¹¹⁴Sn in the d5/2–g7/2–s1/2–d3/2–h11/2 shell model with a contact force

¹¹⁴Sn is modelled as 14 neutrons outside an inert ¹⁰⁰Sn core, in the finite basis of the orbits 1d5/2, 0g7/2, 2s1/2, 1d3/2 and 0h11/2 at ε = 0, 0.2, 2.4, 2.6 and 3 MeV. They interact only through the contact force −C b³ δ(r₁ − r₂), for oscillator orbitals of length b, with C = 50 MeV. Bound the ground-state energy E, the lowest of 2.5×10⁷ levels.

Bounds are rounded outwards (lower ones down, upper ones up). Gaps come from the printed numbers.

Some diagonal elements of the interaction V, in MeV:
d5/2–d5/2, J = 0, 2, 4: −1.75, −0.40, −0.17
d5/2–g7/2, J = 1…6: 0, −0.06, 0, −0.14, 0, −0.37
d5/2–s1/2, J = 2, 3: −0.45, 0
g7/2–g7/2, J = 0, 2, 4, 6: −1.91, −0.46, −0.22, −0.11
g7/2–s1/2, J = 3, 4: 0, −0.20
s1/2–s1/2, J = 0: −1.60
Between J = 0 pairs in d5/2, g7/2, s1/2, d3/2, h11/2, V ≈ [−1.75, −0.91, −0.65, −1.43, −1.05; −0.91, −1.91, −0.46, −0.74, −2.02; −0.65, −0.46, −1.60, −0.53, −0.53; −1.43, −0.74, −0.53, −1.17, −0.86; −1.05, −2.02, −0.53, −0.86, −2.37].

Average over all determinants of (d5/2)⁶ (g7/2)⁸. Pair counts times means of the unrounded V are 15·(−0.350) for d5/2–d5/2, 48·(−0.131) for d5/2–g7/2 and 28·(−0.273) for g7/2–g7/2. With Σε = 1.6, this centroid gives E ≤ −17.58.

H is the sum over 91 pairs of V + (ε₁ + ε₂)/13, whose lowest eigenvalues are at least −5.485 (J = 0⁺), −1.758 (J = 2⁺), −1.584 (J = 0⁺), −0.943 (J = 4⁺), −0.862 (J = 0⁺) and −0.574 (J = 2⁺). So E ≥ 91·(−5.485) ≥ −499.14. By Yang's bound one pair state holds at most 14·20/(2·32) = 35/8 pairs, so filling the multiplets gives E ≥ (35/8)·(−5.485) + (175/8)·(−1.758) + (35/8)·(−1.584) + (315/8)·(−0.943) + (35/8)·(−0.862) + (133/8)·(−0.574) ≥ −119.83.

Minimizing ⟨H⟩ over two-body density matrices that obey necessary conditions gives a lower bound. Coupled to good angular momentum, the matrix has 160 entries. D, Q and G require ⟨O†O⟩ ≥ 0 for O = aa, a†a† and a†a, and T1 and T2 require ⟨O†O + OO†⟩ ≥ 0 for a†a†a† and a†a†a, in blocks labelled by the rank and parity of O. Where a row's optimum clearly violates a block not yet imposed, one is named.
conditions | blocks, largest size | E ≥ | gap | violated eigenvalue | time
D | 17, 9 | −499.10 | 8289% | G(1⁺): −6.0 | 50 ms
DQ | 34, 9 | −499.09 | 8289% | G(1⁺): −6.0 | 0.1 s
DG | 37, 14 | −24.19 | 15% | Q(0⁺): −0.16 | 0.2 s
DQG | 54, 14 | −24.16 | 15% | T2(7/2⁺): −0.12 | 0.2 s
+T1 | 81, 37 | −24.10 | 14% | T2(7/2⁺): −0.068 | 1 s
+T2 | 112, 118 | −23.51 | 3.3% | – | 19 s
From above, Hartree–Fock (0.2 s) gives −17.58 and seniority 0 (105 states, 0.1 s) gives −23.32. So −23.51 ≤ E ≤ −23.32 MeV, with the lower bound from the +T2 row, whose own certificate isn't printed. Gaps to that upper bound are shares of 5.74 MeV, the trial state's gain below the centroid, and include that state's own error.

In the trial state, the DQG certificate's squares make up its gap of 0.84 MeV (G 62%, D 29%, Q 9%). Of its 20 G blocks, these matter most. Listed, from unrounded values, are the lowest eigenvalue at the DQ optimum, the MeV lost if the block is dropped, its squares' value in the trial state, and the main transitions in its leading square.
block | eigenvalue | loss | value | transitions
(1⁺) | −6.00 | 14 | 0.02 | 43% h11/2→h11/2, 32% d5/2→d5/2, 14% d3/2→d5/2
(3⁺) | −6.00 | 2.6 | 0.06 | 37% h11/2→h11/2, 20% d5/2→d5/2, 15% g7/2→g7/2
(2⁻) | −5.14 | 0.41 | 0.07 | 84% h11/2→g7/2, 16% g7/2→h11/2
(5⁺) | −6.00 | 0.32 | <0.001 | 71% h11/2→h11/2, 9% d5/2→d5/2, 8% g7/2→d5/2
(3⁻) | −5.14 | 0.26 | 0.07 | 55% h11/2→d5/2, 32% h11/2→g7/2, 8% d5/2→h11/2
(4⁻) | −5.14 | 0.097 | 0.03 | 33% h11/2→d3/2, 28% h11/2→g7/2, 23% d3/2→h11/2
(2⁺) | −6.00 | 0.090 | 0.03 | 24% d3/2→d5/2, 24% s1/2→d5/2, 18% d3/2→g7/2
(6⁻) | −5.14 | 0.071 | 0.04 | 32% h11/2→s1/2, 22% s1/2→h11/2, 17% h11/2→d5/2

The orbits' occupations (uncertified), and the number of pairs in the fullest J = 0 state, with I the total spin:
optimum | d5/2 | g7/2 | s1/2 | d3/2 | h11/2 | pairs | ⟨I²⟩
DQ | 3.00 | 4.00 | 0.83 | 1.76 | 4.41 | 91.00 | −3050.6
DQG | 4.79 | 6.15 | 0.42 | 0.95 | 1.69 | 2.99 | 0.007
+T1 | 4.77 | 6.11 | 0.43 | 0.98 | 1.71 | 3.06 | 0.0
+T2 | 4.73 | 5.96 | 0.46 | 0.98 | 1.87 | 3.17 | 0.2
Hartree–Fock | 6.00 | 8.00 | 0 | 0 | 0 | 1.00 | 0
seniority 0 | 4.67 | 5.84 | 0.48 | 1.08 | 1.93 | 3.27 | 0

With ⟨H⟩ ≤ −23.32 added, the last rung proves that the lowest state has, on average, 4.17 to 5.22 nucleons in d5/2, 5.29 to 6.59 in g7/2, 0.16 to 0.80 in s1/2, 0.58 to 1.50 in d3/2 and 1.23 to 2.54 in h11/2. So g7/2 holds at least 1.41 fewer than the 8 of simple filling.